Five strictly correlated dipoles in a row of four Gaussian dots

On a continuous line, the density ρ is a sum of normalized peaks, with weights 1 for exp(−2x²), 2 for exp(−(x − 3)²), 1 for exp(−(x − 7)²) and 1 for exp(−2(x − 11)²). Pairs at distance d repel with w = 1/d³. V is the least mean repulsion of any plan, a joint distribution of the five positions with density ρ.

Bounds on the repulsion are rounded outwards (lower ones down, upper ones up), but the terms of a sum to the nearest. Gaps come from the printed numbers.

Let N(x) be the mean number to the left of x. For falling, convex w, Seidl's plan is optimal (Colombo, De Pascale and Di Marino): draw t uniformly from (0, 1), and put the dipoles where N(x) = t, t + 1, t + 2, t + 3 and t + 4. It keeps the count in every interval as steady as whole numbers allow. Here the dipoles' territories meet at x = 1.17, 3.00, 5.08 and 9.34.

To bound its energy, cut t into K equal slices. Since w is convex, a pair's mean repulsion in a slice is at least w at its mean distance (Jensen), and at most the chord of w there, drawn across all distances that the positions' ranges allow (w at the least, if they are unbounded). For K = 5, with the chords from unrounded positions:
t | ranges of the positions | mean positions | repulsion ≥ | ≤
0 to 0.2 | −∞ to −0.42, 1.17 to 2.09, 3.00 to 3.18, 5.08 to 6.40, 9.34 to 10.58 | −0.700, 1.778, 3.089, 6.017, 10.301 | 0.0657 + 0.0184 + 0.0033 + 0.0008 + 0.4438 + 0.0131 + 0.0016 + 0.0398 + 0.0027 + 0.0127 ≥ 0.601 | 1.287
0.2 to 0.4 | −0.42 to −0.13, 2.09 to 2.40, 3.18 to 3.37, 6.40 to 6.82, 10.58 to 10.87 | −0.266, 2.261, 3.273, 6.624, 10.734 | 0.0620 + 0.0226 + 0.0031 + 0.0008 + 0.9648 + 0.0120 + 0.0016 + 0.0266 + 0.0024 + 0.0144 ≥ 1.110 | 1.518
0.4 to 0.6 | −0.13 to 0.13, 2.40 to 2.63, 3.37 to 3.60, 6.82 to 7.18, 10.87 to 11.13 | 0.0000, 2.5211, 3.4789, 7.0000, 11.0000 | 0.0624 + 0.0238 + 0.0029 + 0.0008 + 1.1381 + 0.0111 + 0.0016 + 0.0229 + 0.0024 + 0.0156 ≥ 1.281 | 1.706
0.6 to 0.8 | 0.13 to 0.42, 2.63 to 2.82, 3.60 to 3.91, 7.18 to 7.60, 11.13 to 11.42 | 0.266, 2.727, 3.739, 7.376, 11.266 | 0.0671 + 0.0239 + 0.0028 + 0.0008 + 0.9648 + 0.0100 + 0.0016 + 0.0208 + 0.0023 + 0.0170 ≥ 1.111 | 1.517
0.8 to 1 | 0.42 to 1.17, 2.82 to 3.00, 3.91 to 5.08, 7.60 to 9.34, 11.42 to ∞ | 0.681, 2.911, 4.234, 7.989, 11.700 | 0.0902 + 0.0223 + 0.0026 + 0.0007 + 0.4318 + 0.0076 + 0.0015 + 0.0189 + 0.0024 + 0.0196 ≥ 0.597 | 1.277

Averaging over the slices, with the last upper bound standing for V in gap/V:
K | V ≥ | V ≤ | gap/V | time
1 | 0.854 | no bound | – | 0.02 s
2 | 0.856 | 6.875 | 622% | 0.02 s
5 | 0.9400 | 1.4610 | 54% | 0.06 s
20 | 0.964 | 0.998 | 3.5% | 0.2 s
100 | 0.96675 | 0.96834 | 0.16% | 1 s
500 | 0.966857 | 0.966945 | 0.0091% | 5 s

The dual certificate is the Kantorovich potential u, whose slope at x is the leftward force from the other dipoles when one is at x. With u(−∞) = 0, uncertified and from unrounded positions:
x | ρ | N(x) | the others | u′ | u
−1 | 0.11 | 0.023 | 1.4, 3.0, 5.6, 10.0 | 0.101 | 0.111
0 | 0.80 | 0.500 | 2.5, 3.5, 7.0, 11.0 | 0.096 | 0.208
1 | 0.13 | 0.982 | 3.0, 4.7, 8.5, 12.0 | 0.211 | 0.337
2 | 0.42 | 1.157 | −0.5, 3.1, 6.3, 10.5 | 1.707 | 0.973
4 | 0.42 | 2.843 | 0.5, 2.9, 7.7, 11.5 | −1.778 | 0.899
5 | 0.031 | 2.998 | 1.1, 3.0, 9.0, 12.4 | −0.188 | 0.208
6 | 0.21 | 3.079 | −0.7, 1.8, 3.1, 10.3 | −0.043 | 0.114
7 | 0.56 | 3.500 | 0.0, 2.5, 3.5, 11.0 | −0.016 | 0.087
8 | 0.21 | 3.921 | 0.7, 2.9, 4.2, 11.7 | −0.005 | 0.077
9 | 0.011 | 3.998 | 1.1, 3.0, 5.0, 12.4 | 0.007 | 0.078
10 | 0.11 | 4.023 | −1.0, 1.4, 3.0, 5.6 | −0.010 | 0.074
11 | 0.80 | 4.500 | 0.0, 2.5, 3.5, 7.0 | −0.013 | 0.062
12 | 0.11 | 4.977 | 1.0, 3.0, 4.6, 8.4 | −0.020 | 0.046

Moving the peaks, with their shapes fixed (K = 200):
centres | V ≥ | V ≤
0, 1.5, 3.5, 5.5 | 2.55786 | 2.55868
0, 2.25, 5.25, 8.25 | 1.23465 | 1.23513
0, 4.5, 10.5, 16.5 | 0.85368 | 0.85426
0, 6, 14, 22 | 0.82926 | 0.82987